The lowest energy per electron in the pair-hopping model on the tetragonal lattice of chains

Spin-½ electrons move on an infinite three-dimensional lattice. The bond vectors, in the lattice basis, are of two types:
  α (chains): (1,0,0), with t = 1, W = −2
  β (between chains): (0,1,0), (0,0,1), with t = 0.3, W = −0.18
Each site has six bonds.

  H = Σ_bonds [−t T_ij − W P_ij] + Σ_sites U d_i,

with T_ij = Σ_σ (c†_iσ c_jσ + h.c.), n_i = n_i↑ + n_i↓, d_i = n_i↑ n_i↓ and P_ij = c†_i↑ c†_i↓ c_j↓ c_j↑ + h.c. Here U = 2. What is the least x = x_c for which H + xN ≥ 0 at every electron number N? Then −x_c is the infimum of the energy per electron.

Bounds are rounded outwards (lower ones down, upper ones up), and Lanczos's values of Δ up; a tiny safety margin can shift even round values. Percentages come from the printed bounds.

A lower bound on x_c. A pair of energy Δ shows that x_c ≥ −Δ/2. The one-electron band is ε = −2 cos k₁ − 0.6 cos k₂ − 0.6 cos k₃. Apply c†_i↑ c†_i↓, summed over the cells R with phase exp(ik·R) at k = (0, 0, 0), to the empty lattice. Lanczos's recursion from this state has the diagonal elements 6.72, 0, 0, 0, 0 and squared couplings 9.44, 2521/295, ≈10.889, ≈10.313. Numbers marked ≈ are rounded from exact fractions, which the later steps use. Two vectors give Δ = 3.36 − √(11.2896 + 9.44) ≤ −1.1929, and further ones −3.4253, −4.6168 and −5.2428.
A larger basis has every configuration, up to translation, that H reaches in a few steps from a pair within one site. With 129 of them, the lowest Δ is about −5.408 at k = (0, 0, 0), −5.131 at (0, 0, π/2), −4.548 at (0, 0, π), −3.696 at (0, π, π), −2.403 at (π, 0, 0), −2.332 at (π, 0, π) and −2.720 at (π, π, π). At k = (0, 0, 0) the proved bounds are:
steps | configurations | x_c is at least
1 | 7 | 0.5964
2 | 25 | 1.8725
3 | 63 | 2.4298
4 | 129 | 2.7038
6 | 377 | 2.9475
8 | 833 | 3.0483
One electron at k = (0, 0, 0) has energy at most −3.2000, so x_c ≥ 3.2, which is better.

An upper bound. Spread the terms of one cell of H + xN over equivalent places in a cluster operator h, or in several (I, II, …). The whole is then a positive sum of symmetric copies of these, so if the empty state is lowest in each, it is an exact ground state. The table has the least x for which this was proved, with each type of term's total shared equally and with the shares optimized. In equal sharing, each of several clusters counts once for every symmetric copy that it has per cell. Sites are named by position, so 100 is the site at (1,0,0).
row | sites | bonds | equal weights | optimized | excess over 3.2 | seconds
(a) | 000 100; 000 001 | 1α; 1β | 6.001 | 3.201 | 0.031% | <0.1
(b) | 000 001 100 | 1α 1β | 3.499 | 3.201 | 0.031% | <0.1
(c) | 000 001 100 101 | 2α 2β | 3.201 | 3.201 | 0.031% | <0.1
(d) | 010 100 110 210 | 2α 1β | 3.710 | 3.201 | 0.031% | <0.1
(e) | 000 001 100 101 200 | 3α 2β | 3.407 | 3.201 | 0.031% | <0.1
(f) | 011 101 110 111 211 | 2α 2β | 4.124 | 3.201 | 0.031% | <0.1
(g) | 000 001 100 101 200 201 | 4α 3β | 3.322 | 3.201 | 0.031% | 0.2
(h) | 011 101 110 111 112 211 | 2α 3β | 4.725 | 3.201 | 0.031% | 0.1
(i) | 000 001 100 101 200 201 300 | 5α 3β | 3.464 | 3.201 | 0.031% | 1
(j) | 011 101 110 111 112 121 211 | 2α 4β | 5.377 | 3.201 | 0.031% | 0.6
(k) | 000 001 100 101 200 201 300 301 | 6α 4β | 3.358 | 3.201 | 0.031% | 3

Row (a), with sites numbered from 1 as listed, has bonds α 12 in I and β 12 in II. At x = 3.21, take
  h on I = −T_12 + 2 P_12 + 0.667(d_1 + d_2)/2 + 2.003(n_1 + n_2)/2.
  h on II = −0.6 T_12 + 0.36 P_12 + 1.333(d_1 + d_2)/2 + 1.207(n_1 + n_2)/2.
With 1, 2, … electrons the lowest levels are all positive: about 0.002, 0.34, 2.34, 4.67 on I; 0.004, 0.42, 1.88, 3.75 on II. So x_c ≤ 3.21. The table's 3.201 has a separate certificate, not shown, with less rounded coefficients.

Once optimized, all rows tie. Result: 3.2 ≤ x_c ≤ 3.201. So no larger complex can lie more than 0.001 per electron below the best of the trial states. The upper bound comes from the separate certificate for row (a).